Zero-point energy of ⁶⁴Zn³²S from local energies

The ¹Σ⁺ state of ⁶⁴Zn³²S, not rotating, is modelled in cm⁻¹ on the whole line by

H = −2.025 d²/dx² + V, V = 24570y² + 300y³ + 500y⁴, y = 1 − e⁻ˣ < 1.

Here x = 1.6(r − 2.075) for a bond length r in Å, and the reduced mass 21.313 u gives the kinetic coefficient K = 2.025. V was fitted to CCSD(T)/def2-TZVPP energies from 1.87 to 2.41 Å (rms error 2 cm⁻¹ about its unrounded minimum) and made to keep a single well outside that range; the rounded numbers define H.

Enclose the lowest eigenvalue E₀, and test the spectroscopic formulas for ⁶⁴Zn³²S against it. All claims are about this model, not about experiment.

Bounds, including any figure marked "at least", are rounded outwards (lower ones down, upper ones up). Slacks and percentages come from the printed numbers.

Expanding, V = 24570(x² − 0.9878x³ + 0.5854x⁴ + …). Perturbation theory then gives levels Y₀₀ + ωₑ(v + ½) − ωₑxₑ(v + ½)², with ωₑ = 2√(2.025·24570) = 446.1132143, ωₑxₑ = 1.9266650 and Dunham's constant Y₀₀ = 0.0122966.

A Morse curve D(y − η)² has levels (2v + 1)√(KD)(1 − η) − K(v + ½)². With D = 24525 and η = 0, V minus that curve is about 45y² + 300y³ + 500y⁴, which is at least −0.001 (lowest at y = 0.000). So

E₀ ≥ √(2.025·24525) − 2.025/4 − 0.001 ≥ 222.34.

For A = d/dx + W(y), H = K A†A + U with U = V − KW² + K(1 − y)dW/dy, so E₀ ≥ min U. A linear W repeats the Morse comparison. A term wy² in W would cancel the 300y³ at w ≈ 0.672, and keeps U bounded below for |w| < √(500/2.025) = 15.7. Take

W = −0.4939 + 110.158y + 0.67y²,
U ≈ 222.576 − 0.007953y − 4.313y² + 1.086y³ + 499.1y⁴.

U has minima 222.5669 at y = −0.066 and 222.5664 at y = 0.065, so E₀ ≥ 222.566. That removes 91% of the Morse bound's slack. It is still 0.021 under the best upper bound below, 222.5871411. In an uncertified grid solution the discarded K⟨A†A⟩ accounts for under 10⁻⁵ cm⁻¹, and the rest is the mean of U above the bound.

From above, take φ = exp(−109.71x − 110.2e⁻ˣ). Integrating by parts, 220.4⟨yⁿ⁺¹⟩ = (0.98 − n)⟨yⁿ⟩ + n⟨yⁿ⁻¹⟩, so ⟨y⟩ = 0.004446, ⟨y²⟩ = 0.004536801592, ⟨y³⟩ = 1.9353×10⁻⁵ and ⟨y⁴⟩ = 6.15758×10⁻⁵. The kinetic energy is 2.025·109.71/2, and

E₀ ≤ ⟨H⟩ ≈ 111.0813750 + 111.4692151 + 0.0058059 + 0.0307879, at most 222.587184.

The local energy Hφ/φ ≈ 222.669 − 4.463y − 21.68y² + 300y³ + 500y⁴ has variance σ² = 0.054006. Also V ≥ 24500y², which puts E₁ above 663.6. Temple's inequality, E₀ ≥ ⟨H⟩ − σ²/(E₁ − ⟨H⟩), then lowers ⟨H⟩ by 0.054006/(663.6 − 222.587184) ≈ 0.0001225, to E₀ ≥ 222.587061.

Now multiply φ by a polynomial F(y). Any positive ψ gives Barta's bound E₀ ≥ min Hψ/ψ, which is the factorization with W = −ψ′/ψ; a linear program chooses F for it. Temple's bound uses the F of lowest energy (Ritz's). Each slack is the distance below 222.5871411, relative to the anharmonic shift |E₀ − ωₑ/2| = 0.469.

degree ≤ | Barta | slack | Temple | slack | Ritz (upper) | time
0 | 213.17 | 2010% | 222.587061 | 0.017% | 222.587184 | 200 ms
2 | 222.42 | 36% | 222.587076 | 0.014% | 222.587175 | 400 ms
4 | 222.555 | 6.9% | 222.5871408 | 6.4×10⁻⁵% | 222.5871412 | 500 ms
6 | 222.58673 | 0.088% | 222.5871410 | 2.1×10⁻⁵% | 222.5871411 | 700 ms
8 | 222.587124 | 0.0036% | 222.5871410 | 2.1×10⁻⁵% | 222.5871411 | 1.4 s

Barta's certificate for degree ≤ 6 is F = 1 + 0.0039899y + 0.020301y² − 0.20722y³ − 0.4375y⁴ − 0.342y⁵. Its local energy dips to 222.586737 at y = −0.128, 222.586735 at y = −0.006 and 222.586731 at y = 0.107, while φ has an rms width of 0.067 in y. Sturm's theorem shows that neither F nor (H − 222.58673)(Fφ)/φ has a root with y ≤ 1.

Barta's bound passes Temple's for φ alone at degree 8. For ⁶⁴Zn³²S the best enclosure is 222.5871410 ≤ E₀ ≤ 222.5871411 cm⁻¹. Hence ωₑ/2 = 223.057 is too high by at least 0.46, ωₑ/2 − ωₑxₑ/4 = 222.5749 is too low by at least 0.012 and ωₑ/2 − ωₑxₑ/4 + Y₀₀ = 222.5872375 is too high by at least 9.6×10⁻⁵.

Gaps and ratios use the printed bounds unless stated. Intermediate decimals and uncertified values are each rounded from full precision. The final lower bound is the table's at degree 6, and the worked certificates are lower rungs.